The third gap of the optical lattice −2.5 cos 2x

An atom on the infinite line has H = −d²/dx² + V with V = −2.5 cos 2x, of period π, in recoil units. Bound the gap between bands 3 and 4.

Bounds are rounded outwards (lower ones down, upper ones up). Percentages, and bounds on the gap for this V, come from the printed numbers.

V is even, so by Floquet theory gap n lies between the levels aₙ and bₙ that grow out of cos nx and sin nx. Here they are a₃ and b₃, of antiperiod π. Adding the amplitudes gives V ≥ v = −2.5.

a₃ is the second level among cos x, cos 3x, cos 5x, …, where
V cos x = −1.25 cos x − 1.25 cos 3x
V cos 3x = −1.25 cos x − 1.25 cos 5x
V cos 5x = −1.25 cos 3x − 1.25 cos 7x
Twice the mean of f(H − E)g, for f and g up to cos 5x, is the matrix

  [−0.25 − E, −1.25, 0]
  [−1.25, 9 − E, −1.25]
  [0, −1.25, 25 − E]

At E = 9.06958 its pivots in Gaussian elimination (exact in sign) are −9.32, 0.0981 and −0.000815. As two are negative, min–max gives a₃ < 9.06958. On the omitted waves H − E ≥ q² + v − E, where q ≥ 7 is the wave number. So the Schur complement is at least the matrix minus Σ uuᵀ/(q² + v − E), with u each wave's column of couplings. For the lower bound take E = 9.06932:

omitted | u | denominator
cos 7x | (0, 0, −1.25) | 49 − 2.5 − 9.06932 = 37.43068

The entries that change are
(3, 3): 15.93068 − 1.5625/37.43068 ≈ 15.888936

The pivots become −9.32, 0.0983 and 0.000578. As only one is negative, a₃ ≥ 9.06932.

b₃ is the second level among sin x, sin 3x, sin 5x, …, where
V sin x = 1.25 sin x − 1.25 sin 3x
V sin 3x = −1.25 sin x − 1.25 sin 5x
V sin 5x = −1.25 sin 3x − 1.25 sin 7x
Up to sin 5x the matrix is

  [2.25 − E, −1.25, 0]
  [−1.25, 9 − E, −1.25]
  [0, −1.25, 25 − E]

At E = 9.12871 its pivots are −6.88, 0.0984 and −0.00130. As two are negative, b₃ < 9.12871. For the lower bound take E = 9.12845:

omitted | u | denominator
sin 7x | (0, 0, −1.25) | 49 − 2.5 − 9.12845 = 37.37155

The entries that change are
(3, 3): 15.87155 − 1.5625/37.37155 ≈ 15.8297401

The pivots become −6.88, 0.0987 and 0.000341. As only one is negative, b₃ ≥ 9.12845.

So 0.05887 ≤ b₃ − a₃ ≤ 0.05939. With other numbers of waves in each sector:

waves | a₃ | b₃ | uncertainty/gap | time
2 | [9.05, 9.17] | [9.11, 9.23] | 406% | 3 ms
3 | [9.06932, 9.06958] | [9.12845, 9.12871] | 0.88% | 2 ms
4 | [9.06933915, 9.06933929] | [9.12846763, 9.12846778] | 0.00049% | 2 ms

The gap therefore lies in [0.05912834, 0.05912863].

Perturbatively, a₃ − b₃ is about twice the amplitude for scattering from wave number −3 to 3. Keeping only forward steps:
−3 → −1 → 1 → 3: (−1.25)×(−1.25)×(−1.25)/(8×8) ≈ −0.0305
Twice that is about −0.0610, which is 1.03 times the true value.

Changing one amplitude:

amplitude of cos 2x | a₃ − b₃
−0.625 | [−0.000952, −0.000951]
−1.25 | [−0.00758, −0.00757]
−2.5 | [−0.0592, −0.0591]
−5 | [−0.427, −0.426]